Bounds on the charge gap of the cyclononatetraenyl radical in the Hubbard model

The molecule is C₉H₉, with the SMILES [CH]1C=CC=CC=CC=C1. Its nine carbons, numbered in that order, have one π orbital each, and the nine bonds are 1–2–…–9 and 1–9. The Hamiltonian is H = −t Σ hᵢⱼ + U Σ nᵢ↑nᵢ↓, where hᵢⱼ = Σσ (c†ᵢσ cⱼσ + h.c.) hops along a bond. Here t = 1 and U = 4, so energies are in units of t.

E(N) is the lowest energy of this finite lattice model with N π electrons and any spin. We bound Δ = E(10) + E(8) − 2E(9), the model's ionization energy less its electron affinity.

Bounds are rounded outwards (lower ones down, upper ones up). Differences and percentages come from the printed numbers.

The Hückel levels are −2, −1.5321 (twice), −0.3473 (twice), 1 (twice) and 1.8794 (twice), so nine free electrons leave an open shell, with three in the two orbitals at −0.3473.

energy | N = 8 | N = 9 | N = 10 | second difference
free electrons | −10.8230 | −11.1703 | −11.5176 | 0.0000
least interaction energy | 0 | 0 | 4 | 4
best determinant found (upper bounds) | −5.035 | −3.843 | −1.062 | 1.589
Lanczos vector (upper bounds) | −6.181 | −5.016 | −2.576 | 1.275

The Lanczos vectors have spins 1, 1/2 and 0. To prove Δ > 0, lower bounds on E(8) and E(10) must add up to more than 2×(−5.016) = −10.032. For each N we minimize ⟨H⟩ over moments for which ⟨A†B⟩ is a positive semidefinite matrix and ⟨A†(Σnᵢ − N)⟩ = 0, averaging over the 18 permutations of the atoms that preserve H, and verify the dual solution in interval arithmetic. For N = 9 every multiplet has a member with total Sᶻ = ½, so that is fixed too. Rung 0 draws A and B from 1, cᵢσ, nᵢ, nᵢ↑nᵢ↓, cᵢ↑cᵢ↓ and the spins Sᵢ, and each later rung adds a family, all together with adjoints, spin-rotated images and i ↔ j.

rung | added | most moments | seconds | E(8) ≥ | E(9) ≥ | E(10) ≥ | Δ ≥ | Δ ≤
0 | – | 43 | 0.2 | −10.823 | −11.171 | −7.518 | −8.309 | 13.585
1 | nᵢ↓cᵢ↑ on the 9 atoms | 59 | 0.2 | −7.438 | −5.932 | −3.451 | −0.857 | 3.107
2 | Sᶻᵢcⱼ↑ + S⁻ᵢcⱼ↓ on the 9 bonds | 112 | 0.4 | −6.882 | −5.523 | −3.025 | 0.125 | 2.289
3 | Sᶻᵢcₖ↑ + S⁻ᵢcₖ↓ on the 9 pairs i, k two bonds apart | 197 | 1.1 | −6.753 | −5.402 | −2.898 | 0.381 | 2.047
4 | c†ⱼ↓cᵢ↑cᵢ↓ on the 9 bonds | 297 | 1.8 | −6.741 | −5.395 | −2.887 | 0.404 | 2.033
5 | c†ᵢσ cⱼσ′ and cᵢσ cⱼσ′ on the 9 bonds | 368 | 3.0 | −6.708 | −5.372 | −2.855 | 0.469 | 1.987
6 | nᵢcⱼ↑ on the 9 bonds | 488 | 5.8 | −6.630 | −5.312 | −2.773 | 0.629 | 1.867
7 | the spin-½ parts of c†cc, one factor per atom, on the 9 connected triples | 966 | 28 | −6.489 | −5.245 | −2.690 | 0.853 | 1.733

Rung 2 is the first to prove Δ > 0. By the last, nine electrons are favoured over both 8 and 10 for every chemical potential between −5.016 + 6.489 = 1.473 and −2.690 + 5.016 = 2.326. The last brackets on the three energies are 0.308, 0.229 and 0.114 wide, which makes that on Δ 0.880 wide, or 69% of the trial states' |Δ|.

Rung 7 gives these bounds when it is told less about the sector.

rung 7 with | E(8) ≥ | E(9) ≥ | E(10) ≥ | Δ ≥ | Δ ≤
no condition on Sᶻ | −6.489 | −5.339 | −2.690 | 0.853 | 1.921
only ⟨Σnᵢ⟩ = N | −6.489 | −5.339 | −2.690 | 0.853 | 1.921

These are some of the last rung's uncertified moments, with the symmetry-averaged trial states' in brackets.

moment | N = 8 | N = 9 | N = 10
⟨n₁⟩ | 0.889 (0.889) | 1.000 (1.000) | 1.111 (1.111)
Σ⟨nᵢ↑nᵢ↓⟩ | 0.643 (0.700) | 0.862 (0.880) | 1.712 (1.755)

For other values of U rung 7 gives:

U | E(8) | E(9) | E(10) | Δ ≥ | trial Δ | Δ ≤
1 | [−9.344, −9.284] | [−9.148, −9.108] | [−8.889, −8.883] | −0.017 | 0.049 | 0.129
2 | [−8.152, −8.005] | [−7.512, −7.391] | [−6.555, −6.527] | 0.075 | 0.250 | 0.492
8 | [−4.782, −4.414] | [−3.066, −2.859] | [3.155, 3.345] | 4.091 | 4.649 | 5.063
16 | [−3.513, −3.261] | [−1.609, −1.489] | [12.467, 12.611] | 11.932 | 12.328 | 12.568